Metropolis dynamics of an Ising chain with second-neighbour coupling

Each site of an infinite chain has a spin + or −. A configuration's weight has a factor 3/2 for each pair of equal neighbours, 2 for each equal pair at distance 2 and 4 for each + spin. Each site flips at the rate min(1, new weight/old weight). Bound the generator's gap Δ in equilibrium.

All bounds are rounded outwards (lower ones down, upper ones up), and the certificate's g − Σa is rounded down. The percentage width comes from the printed bounds, as does the percentage after “at least”, which is rounded down.

Minus the generator is H = Σhᵢ, where hᵢ flips site i (the dot), and is a projector times the sum g of its two rates:
context | + → − | − → + | g
++·++ | 1/36 | 1 | 37/36
++·+− −+·++ | 1/9 | 1 | 10/9
++·−+ +−·++ | 1/16 | 1 | 17/16
++·−− +−·+− −+·−+ −−·++ | 1/4 | 1 | 5/4
+−·−+ | 9/64 | 1 | 73/64
+−·−− −−·−+ | 9/16 | 1 | 25/16
−+·+− | 4/9 | 1 | 13/9
−+·−− −−·+− | 1 | 1 | 2
−−·−− | 1 | 4/9 | 13/9

Path coupling gives Δ ≥ κ if a one-site difference between two copies always heals faster, by κ, than it spreads. It spreads to a neighbour at the difference of that neighbour's two flip rates. The worst contexts, one for each net rate:
context | healing rate | spreading rates at offsets −2,−1,1,2 | net
+−+−·++−− | 17/16 | 27/64, 0, 5/9, 3/4 | −383/576
−−++·−+−− | 17/16 | 3/4, 5/9, 0, 7/16 | −49/72
−−++·++−− | 37/36 | 3/4, 5/36, 5/36, 3/4 | −3/4
−−−−·−−−− | 13/9 | 5/9, 5/9, 5/9, 5/9 | −7/9
−++−·++−− | 17/16 | 3/4, 0, 5/9, 3/4 | −143/144
So it fails.

On 2 free sites (in parentheses) between fixed ones, the slowest blocks of H are
++(++,+−,−+,−−)++: [[8,−4,−4,0], [−144,153,0,−9], [−144,0,153,−9], [0,−144,−144,288]]/144, characteristic polynomial x(16x − 17)(288x² − 898x + 609), eigenvalues 0, 0.997, 17/16, 2.12
++(++,+−,−+,−−)+− (and 1 more with this spectrum): [[20,−16,−4,0], [−144,153,0,−9], [−144,0,180,−36], [0,−144,−144,288]]/144, characteristic polynomial x(2304x³ − 10256x² + 14056x − 6105), eigenvalues 0, 1.00, 1.15, 2.30
++(++,+−,−+,−−)−+ (and 1 more with this spectrum): [[100,−36,−64,0], [−576,720,0,−144], [−576,0,657,−81], [0,−576,−576,1152]]/576, eigenvalues 0, 1.01, 1.19, 2.36
−+(++,+−,−+,−−)+−: [[8,−4,−4,0], [−36,45,0,−9], [−36,0,45,−9], [0,−36,−36,72]]/36, characteristic polynomial x(4x − 5)(36x² − 125x + 90), eigenvalues 0, 1.02, 5/4, 2.45

On 3 free sites, the slowest blocks of H are
−+(+++,++−,+−+,+−−,−++,−+−,−−+,−−−)−− (and 1 more with this spectrum): [[68,−36,−16,0,−16,0,0,0], [−144,244,0,−36,0,−64,0,0], [−144,0,261,−81,0,0,−36,0], [0,−144,−144,432,0,0,0,−144], [−144,0,0,0,324,−144,−36,0], [0,−144,0,0,−144,369,0,−81], [0,0,−144,0,−144,0,432,−144], [0,0,0,−144,0,−144,−64,352]]/144, eigenvalues 0, 0.832, 1.37, 1.73, 2.25, …
−−(+++,++−,+−+,+−−,−++,−+−,−−+,−−−)−−: [[136,−36,−64,0,−36,0,0,0], [−144,432,0,−144,0,−144,0,0], [−144,0,306,−81,0,0,−81,0], [0,−144,−144,432,0,0,0,−144], [−144,0,0,0,432,−144,−144,0], [0,−144,0,0,−144,432,0,−144], [0,0,−144,0,−144,0,432,−144], [0,0,0,−64,0,−64,−64,192]]/144, eigenvalues 0, 0.807, 1.83, 2, 2.14, …

A short certificate, checked exactly, is M = 0.5{h₁,h₂} + 0.5{h₂,h₃} + {h₁,h₃} + ΣᵢΣ_P aᵢ(P) g(P) Pᵢ ≥ 0, where h = Σg(P) P, with one projector P for each context:
context | g | a₁, a₂, a₃ | g − Σa
++·++ | 37/36 | 0.23, 0.07, 0.22 | 0.507
++·+− | 10/9 | 0.17, 0.1, 0.34 | 0.501
++·−+ | 17/16 | 0.2, 0, 0.36 | 0.5025
++·−− | 5/4 | −0.25, 0.1, 0.9 | 0.5
+−·++ | 17/16 | 0.4, −0.05, 0.21 | 0.5025
+−·+− | 5/4 | 0.3, 0.25, 0.2 | 0.5
+−·−+ | 73/64 | 0.2, 0.2, 0.24 | 0.500625
+−·−− | 25/16 | 0.2, 0.2, 0.66 | 0.5025
−+·++ | 10/9 | 0.33, 0.1, 0.18 | 0.501
−+·+− | 13/9 | 0.4, 0.15, 0.39 | 0.504
−+·−+ | 5/4 | 0.2, 0.2, 0.35 | 0.5
−+·−− | 2 | 0.3, 0.7, 0.5 | 0.5
−−·++ | 5/4 | 0.9, 0.1, −0.25 | 0.5
−−·+− | 2 | 0.5, 0.7, 0.3 | 0.5
−−·−+ | 25/16 | 0.65, 0.2, 0.21 | 0.5025
−−·−− | 13/9 | 0.4, 0, 0.54 | 0.504
The anticommutators have total weight 1 at each distance up to 2, as in H², and farther terms commute and have products ≥ 0. So the translates of M add up to at most H² − 0.5H, and Δ ≥ 0.5.

The transfer matrix on ++, +−, −+, −− is [[24,2,0,0], [0,0,16,3], [12,4,0,0], [0,0,8,6]]/2. From x⁴ − 15x³ + 20x² + 180x − 324 = 0 its top eigenvalue is 12.38, with left vector (1, 0.09103, 0.06352, 0.01456) and right (1, 0.3811, 0.5462, 0.2329). Unrounded, these give P(+++) = 0.90347, P(++−) = 0.02869, P(+−+) = 0.02995, P(+−−) = 0.00239, P(−++) = 0.02869, P(−+−) = 0.00365, P(−−+) = 0.00239, P(−−−) = 0.00077.

Upper bounds. A test function Σₓe^(ikx)uₓ gives Δ ≤ f/S, its Dirichlet form over its variance, per site. Below, [w] is 1 where the string w occurs and 0 elsewhere. For u = spin at k = 0, f sums probability × rate × |change|² over one direction of each move that contributes: +(−→+) 0.03234 × 1 × 4; −(−→+)+ 0.002394 × 1 × 4; +−(−→+)− 0.0005801 × 1 × 4; −−(−→+)−+ 0.0001406 × 1 × 4; −−(−→+)−− 0.00004495 × 4/9 × 4. S is the Fourier sum of the covariances at all distances, and both come from unrounded values. The best few distinct bounds from each length of string, with k the best multiple of π/2 or π/3 for each u:
u | mean | covariance at distance 0, 1, … | k | S | f | Δ ≤
spin | 0.929 | 0.137, 0.00760, 0.0126 | 0 | 0.1833 | 0.1419 | 0.775
[++] | 0.932 | 0.0632, 0.0345, 0.00673 | 0 | 0.1550 | 0.1246 | 0.804
[+−] | 0.0323 | 0.0313, −0.00105, 0.00233 | 0 | 0.0343 | 0.0307 | 0.896
[+++] | 0.903 | 0.0872, 0.0594, 0.0324 | 0 | 0.29224 | 0.24076 | 0.824
[+−+] | 0.0299 | 0.0290, −0.000897, 0.00223 | π | 0.03595 | 0.03561 | 0.991
[++++] | 0.876 | 0.109, 0.0819, 0.0558, 0.0305 | 0 | 0.4653 | 0.3946 | 0.849
Optimizing u on 3, 4, 5, 7, 9 sites (4, 8, 16, 64, 256 parameters, 0.4 s) gives Δ ≤ 0.7728, 0.7714, 0.7705, 0.7704, 0.7704 at k = 0.

Lower bounds. Let εₘ be the least nonzero level of m consecutive terms with the worst fixed boundary. Terms more than 2 apart commute, so their products are ≥ 0, and ‖h‖ ≤ 2. Squaring the block and adding its translates, as Knabe did, then gives Δ ≥ (mεₘ − 2² × 2)/(m − 2), which no length below makes positive. More flexibly, a semidefinite program makes Σᵢⱼhᵢhⱼ/(m − |i − j|) − γΣhᵢ/m + Y⊗1 − 1⊗Y ≥ 0 on the block, where Y acts on the excited states of m − 1 terms, within each class of strings that they connect. Over all translates Y cancels and only distant products are missing, so H² ≥ γH and Δ ≥ γ.
m | largest matrix | εₘ ≥ | that boundary | unknowns in Y | γ | seconds
3 | 8 | 0.8067 | −−…−− | 96 | 0.516 | 0.06
4 | 16 | 0.6603 | −−…−− | 448 | 0.677 | 0.1
5 | 32 | 0.6338 | −−…−− | 1920 | 0.760 | 1
6 | 64 | 0.6444 | −−…−− | 7936 | 0.7670 | 63
7 | 128 | 0.6660 | −−…−− | – | not run | 0.09
8 | 256 | 0.6855 | −−…−− | – | not run | 0.4

What mattered at m = 5. Each version of that inequality is limited by a worst block state (uncertified), whose products at distance 0, 1, … add up to about the best γ, in units of its energy. With Y = 0 it has 13.1, 20.4, 33.0, 20.4, 13.1% of its energy on successive terms, whereas Y forces equal shares.
version | % of its energy in the leading contexts | products by distance | γ
Y = 0 | ++·−−: 15, −−·++: 15, ++·+−: 11, −+·++: 11, the rest: 48 | 1.341, −0.381, −0.670, 0.015, 0.007 | 0.312
no products beyond distance 2 | ++·++: 22, ++·+−: 10, −+·++: 10, ++·−+: 6, the rest: 52 | 1.232, −0.202, −0.419 | 0.611
full | ++·++: 63, ++·+−: 8, −+·++: 8, ++·−+: 6, the rest: 15 | 1.074, −0.107, −0.216, 0.004, 0.004 | 0.760

So 0.7670 ≤ Δ ≤ 0.7704, a width of 0.44% of the upper bound. The level ε₈ ≤ 0.6856, with 5, 9, 17, 19, 19, 17, 9, 5% of its energy on successive terms, lies at least 10% below Δ: the ends put it inside the bulk gap.